Pairing of 12 active nucleons in orbits of a spherical Nilsson potential: quasi-spin bounds

Above a frozen core, the model keeps four levels (1f7/2, 1f5/2, 2p3/2, 2p1/2) at ε = 0, 3.3, 3.8, 5.2 MeV, with room for 4, 3, 2, 1 time-reversed pairs. Of the 12 nucleons, two in 1f7/2 stay unpaired (seniority 2), and their fixed energy 0 is left out. With p_j pairs in level j, and S₊ = Σ S_j₊ creating a pair in any state,
H = 6.6 p₂ + 7.6 p₃ + 10.4 p₄ − G S₊S₋, G = 3 MeV.
Bound the lowest energy E in this sector.

Bounds are rounded outwards (lower ones down, upper ones up), and the terms that go into them to the safe side. Gaps come from the printed numbers, unless stated otherwise.

Blocking leaves Ω = 2, 3, 2, 1 places for 5 pairs. The levels are quasi-spins 1, 3/2, 1, 1/2, with S_j₊S_j₋ = p_j(Ω_j − p_j + 1). The Fermi sea p = (2, 3, 0, 0) gives E ≤ 19.8 − 3·(2·1 + 3·1) = 4.8. The total quasi-spin is ≤ 4, so its Casimir gives S₊S₋ ≤ 5·4 = 20 and E ≥ 19.8 − 3·20 = −40.2. The state φ that attains 20 fills each level to 5/8, and has energy (5/8)·45.4 − 60 ≤ −31.6.

Pair vibrations (RPA). Close the lowest two levels, with five pairs and energy 19.8. Let b = S_j₋/√Ω_j above and S_j₊/√Ω_j below. Then b†b is at most the number of excitations and [b, b†] ≤ 1, so Bogoliubov's sum of squares for true bosons, if stable, still bounds H from below. Give the bosons the coupling 0.094, and bound the other 2.906 of G by the Casimir. The modes solve
2/z + 3/(z − 6.6) + 2/(7.6 − z) + 1/(10.4 − z) = 1/0.094.
At z = 7.09 the left side is at most 0.283 + 6.123 + 3.922 + 0.303 < 1/0.094, so this chemical potential is stable, and the roots below that are ≤ 0.19 and 7.09. Their shifts from the closed levels give the zero-point energy, so E ≥ 19.8 − (0.19 − 0) − (7.09 − 6.6) − 2.906·20 ≥ −39.0.

Two-level pieces. Write H as a sum of three pieces, each with one step of the spectrum and a share of G, so that E is at least the sum of their minima. With q pairs above level k, a piece is tridiagonal in q, for two quasi-spins that Perron–Frobenius makes maximal.
k | piece | quasi-spins | q | lowest ≥
1 | 6.6 q − 1.92 S₊S₋ | 1, 3 | 3 to 5 | −14.692
2 | 1 q − 0.36 S₊S₋ | 5/2, 3/2 | 0 to 3 | −5.504
3 | 2.8 q − 0.72 S₊S₋ | 7/2, 1/2 | 0 to 1 | −12.991
Piece 1 has diagonal (−7.08, −0.48, 13.8) and off-diagonal −1.92·(√24, √20). Shifted by 14.692, its pivots are 7.61, 2.59, 0.016 > 0.
Piece 2 has diagonal (−1.8, −2.96, −2.68, −0.96) and off-diagonal −0.36·(√15, √32, √27). Shifted by 5.504, its pivots are 3.70, 2.02, 0.770, 4.8×10⁻⁵ > 0.
Piece 3 has diagonal (−10.8, −9.44) and off-diagonal −0.72·(√15). Shifted by 12.991, its pivots are 2.19, 0.0019 > 0.
Summing all three, E ≥ −33.19.

Schur complement. The state φ draws 5 of 8 places without replacement, so its energy variance is (5·3/7)·[354.36/8 − (45.4/8)²] ≤ 25.906. Orthogonal to φ the quasi-spin is ≤ 3, so S₊S₋ ≤ 4·3 and H ≥ 19.8 − 3·12 = −16.2. The lower root of (−31.625 − E)(−16.2 − E) = 25.906 gives E ≥ −33.154.

Barta. No off-diagonal element of H is positive, so E is at least the least local energy Hψ/ψ of any ψ > 0. With the amplitude Π x_j^p_j on each placement of the 5 pairs, Hψ/ψ = Σ 2ε_j p_j − G[5 + (Σ p_j/x_j)(Σ (Ω_j − p_j) x_j)]. For x = 1, 0.7756, 0.7412, 0.6556, the five lowest of the 14 fillings p and the highest are
(2, 0, 2, 1): 25.6 − 3·(5 + 6.2237·2.3268) ≥ −32.844
(0, 2, 2, 1): 38.8 − 3·(5 + 6.8023·2.7756) ≥ −32.842
(2, 1, 2, 0): 21.8 − 3·(5 + 5.9877·2.2068) ≥ −32.841
(2, 3, 0, 0): 19.8 − 3·(5 + 5.868·2.138) ≥ −32.838
(2, 2, 1, 0): 20.8 − 3·(5 + 5.92782·2.1724) ≥ −32.833
(1, 3, 1, 0): 27.4 − 3·(5 + 6.21714·2.3968) ≥ −32.304
So E ≥ −32.844.

The projected BCS state (S₁₊ + 0.77 S₂₊ + 0.74 S₃₊ + 0.65 S₄₊)⁵|blocked⟩/5! has a squared norm of about 6.28, the t⁵ coefficient of (1 + t)² (1 + 0.5929 t)³ (1 + 0.5476 t)² (1 + 0.4225 t). It has ⟨p⟩ ≈ 1.48, 1.83, 1.18, 0.514 and, from unrounded values, Σ 2ε_j⟨p_j⟩ ≤ 26.377 and ⟨S₊S₋⟩ ≥ 19.67787, so E ≤ 26.377 − 3·19.67787 ≤ −32.656. Barta's least and greatest local energies Hψ/ψ for a converged ψ > 0 (14 components, 10 ms) give −32.658 ≤ E ≤ −32.657, with ⟨p⟩ ≈ 1.48, 1.83, 1.17, 0.517. That upper bound is a gain of 37.457 MeV on the sea, of which this projected state misses 0.0027%.

The column G = 3 gives the gap from each lower bound above to −32.657, as a share of that gain. The other two use their own gains, and retuned, unrounded bounds.
method | G = 0.75 | G = 3 | G = 12 | time
Casimir | 88% | 20% | 4.8% | <1 ms
bosons | 67% | 17% | 4.1% | 70 ms
two-level pieces | 20% | 1.4% | 0.080% | 30 ms
Schur | 54% | 1.3% | 0.016% | <1 ms
Barta | 5.0% | 0.50% | 0.032% | 20 ms